Weighted cluster bounds for the attractive Hubbard model on the hyperkagome lattice at n = 1

Spin-½ electrons move on an infinite three-dimensional lattice with sites A, B, C, D, E and F in each cell. Each cell's bonds, with the far end's cell offset in brackets, are A–B, A–C, A–D, B–C, B–E, C–F, D–B(1,0,0), D–E(1,0,0), E–C(0,1,0), E–F(0,1,0), F–A(0,0,1), F–D(0,0,1). Each site has four bonds.

  H = −Σ_bonds t T_ij + Σ_sites U d_i,

with T_ij = Σ_σ (c†_iσ c_jσ + h.c.), n_i = n_i↑ + n_i↓ and d_i = n_i↑ n_i↓. Here t = 1 and U = −3. There is n = 1 electron per site, and e is the ground-state energy per site. How well do clusters of 2 to 9 sites, and stars, bound e from below?

Bounds are rounded outwards (lower ones down, upper ones up), and levels are rounded down unless marked “about”. Unless stated otherwise, gaps and percentages come from the printed numbers.

Single bonds. Sharing each site's terms equally among its bonds writes H as a sum of two-site operators h.
  12 per cell: h = −T_12 − 0.75(d_1 + d_2). Its covalent and even ionic singlets form [[0, −2], [−2, −0.75]]. With N = 0 to 4 electrons the lowest levels are 0, −1, −0.375 − 0.125√265 ≥ −2.4099, −1.75 and −1.5.
A bond holds N = 2 on average, and that level lies on the levels' lower convex hull, so e ≥ 2 × [−2.4099] = −4.8198.

Stars. Give each site its own terms, with μ = −1.5, and half of each of its bonds. Its neighbours then enter through a single orbital 2, with hopping ½√(Σt²).
  Σt² = 4 × 1², so h = −T_12 − 3 d_1 + 1.5 n_1, with lowest levels 0, −0.5, 0.75 − 0.25√73 ≥ −1.3861, −0.5 and 0 for N = 0 to 4.
So e ≥ [6 × (−1.3861) − 1.5 × 6]/6 = −2.8861.

Upper bounds come from trial states. Uncorrelated sites, filled at random so as to minimize just the on-site terms, have energy −1.5. A BCS state (on-site pair amplitudes up to 0.22) gives e ≤ −2.5223. Separate rods holding 19/24 of the bonds, in matrix-product states of bond dimension 50, give e ≤ −2.4443. A gap is the distance from a lower bound to −2.5223, relative to the energy −1.5 + 2.5223 = 1.0223 gained over the uncorrelated sites.

Anderson's clusters. Averaging a ground state over the lattice's symmetries keeps its energy and gives equivalent terms equal means. All sites are equivalent. So if a cluster operator h has the same total coefficient, for each type of term, as one cell of H − μ Σ n_i, then 6e − 6μ = ⟨h⟩, which is at least the lowest level λ of h over all sectors of particle number and Sᶻ. Each bound has its own best μ, and a cluster's means refer to a mixture of the lowest states of h with the right density. The table gives the lower bound on e when each total is shared equally, and when the shares are optimized. Sites are named by position, so B100 is site B of cell (1,0,0).
row | sites | shape | bonds | largest sector | equal weights | optimized | gap | seconds
(a) | A000 B000 C000 | triangle | 3 | 9 | −3.0552 | −3.0552 | 52% | 0.1
(b) | A000 B000 C000 D000 | triangle, one dangling site | 4 | 36 | −3.3806 | −2.9832 | 45% | 0.1
(c) | D000 A100 B100 C100 E100 | two triangles | 6 | 100 | −3.0003 | −2.8857 | 36% | 0.2
(d) | A000 D000 B100 E100 C110 F110 | two triangles, one dangling site | 7 | 400 | −3.1757 | −2.8731 | 34% | 0.8
(e) | D010 E100 A110 B110 C110 E110 F110 | three triangles | 9 | 1225 | −2.9645 | −2.8288 | 30% | 1
(f) | A000 D000 A100 B100 C100 E100 C110 F110 | three triangles, one dangling site | 10 | 4900 | −3.0517 | −2.7932 | 26% | 4
(g) | D011 E101 F110 A111 B111 C111 D111 E111 F111 | four triangles | 12 | 15876 | −2.9091 | −2.7307 | 20% | 28
With equal weights (b), (d) and (f) each lose to some smaller cluster. Optimized, (c) with 5 sites beats every equal-weight row.

Number the sites as listed, from 1. Row (b) has bonds 12 13 14 23. Its optimized weights, at μ = −0.3, round to
  h = −8(T_12 + T_13)/2 − 1.22 T_14 − 2.78 T_23 − 13.62 d_1 − 4.98(d_2 + d_3)/2 + 0.6 d_4 + 4.31 n_1 − 2.48(n_2 + n_3)/2 − 0.03 n_4.
With 0, 1, 2, … electrons the lowest levels are about 0.00, −6.92, −15.84, −16.100, −16.099, −16.086, −16.090, −15.23, −14.40. The proved minimum gives e ≥ [−16.0997 − 0.3 × 6]/6 ≥ −2.9833. A separate certificate, not shown, has less rounded coefficients, and its own minimum over all particle numbers gives −2.9832.

Row (c) has bonds 13 15 23 24 34 35. Its optimized weights, at μ = −1.41, round to
  h = −11.77(T_13 + T_23 + T_34 + T_35)/4 − 0.23(T_15 + T_24)/2 − 0.92(d_1 + d_2 + d_4 + d_5)/4 − 17.08 d_3 + 0.12(n_1 + n_2 + n_4 + n_5)/4 + 8.34 n_3.
The levels are about 0.00, −3.11, −8.56, −8.67, −8.857, −8.79, −8.851, −8.78, −8.836, −3.79, −1.08. The proved minimum gives e ≥ [−8.8572 − 1.41 × 6]/6 = −2.8862. A separate certificate with less rounded coefficients gives −2.8857.

Row (d) has bonds 12 23 24 34 45 46 56. Its optimized weights, at μ = −0.93, round to
  h = −0.4 T_12 − 1.4 T_23 − 3.11 T_24 − 2.9 T_34 − 3.97(T_45 + T_46)/2 − 0.22 T_56 + 0.12 d_1 − 3.43 d_2 − 2.14 d_3 − 12.14 d_4 − 0.41(d_5 + d_6)/2 + 0.05 n_1 + 0.72 n_2 + 0.23 n_3 + 4.76 n_4 − 0.18(n_5 + n_6)/2.
The levels are about 0.00, −3.81, −9.99, −10.70, −11.664, −11.665, −11.659, −11.658, −11.644, −11.31, −11.04, −7.99, −6.84. The proved minimum gives e ≥ [−11.6650 − 0.93 × 6]/6 ≥ −2.8742. A separate certificate with less rounded coefficients gives −2.8731.

Row (f) has bonds 12 24 26 34 35 45 46 67 68 78. In its certificate, at μ = −0.77, h is the sum over rows of the coefficient times the average of the operators.
operators | equal share | mean at equal shares (uncertified) | optimized coefficient, rounded
T_ij, total −12:
  T_12 | 1/10 | 0.87 | −0.61
  T_24, T_26 | 1/5 | 1.07 | −3.82
  T_34, T_45, T_67, T_68 | 2/5 | 0.80 | −4.46
  T_35, T_78 | 1/5 | 1.58 | −0.59
  T_46 | 1/10 | 0.93 | −2.52
d_i, total −18:
  d_1 | 1/8 | 0.82 | 0.03
  d_2 | 1/8 | 0.32 | −3.81
  d_3, d_5, d_7, d_8 | 1/2 | 0.26 | −0.32
  d_4, d_6 | 1/4 | 0.24 | −13.9
n_i, total 4.62:
  n_1 | 1/8 | 1.79 | −0.03
  n_2 | 1/8 | 1.02 | 1.16
  n_3, n_5, n_7, n_8 | 1/2 | 0.85 | −0.99
  n_4, n_6 | 1/4 | 0.88 | 4.48
The levels are about 0.00, −3.05, −8.22, −9.44, −10.87, −11.39, −12.132, −12.137, −12.139, −12.140, −12.144, −12.143, −12.148, −11.05, −10.69, −9.11, −8.76. The proved minimum gives e ≥ [−12.1481 − 0.77 × 6]/6 ≥ −2.7947. A separate certificate with less rounded coefficients gives −2.7932. Equal weights let ⟨n_1⟩ exceed ⟨n_3⟩ by 0.94, and the optimum brings both to about 1.00.

Reweighting (f) gains 0.2585, or 49% of its gap at equal weights. By the unrounded bounds of separate runs, reweighting only T_ij gives 40% of that gain, only n_i gives 38% and only d_i gives 37%. Reweighting all but T_ij gives 49%, all but n_i gives 80% and all but d_i gives 56%.

The gap 0.2709 of (f) splits among the terms of H by the difference of their uncertified means:
term | coefficient per site | mean in the bound | in the best trial state | part of the gap
T_ij | −2 | 0.90711 | 0.81585 | 0.183
d_i | −3 | 0.32631 | 0.29688 | 0.088

Result: −2.7307 ≤ e ≤ −2.5223, a gap of 20%. The lower bound comes from row (g), by a separate certificate that is not shown.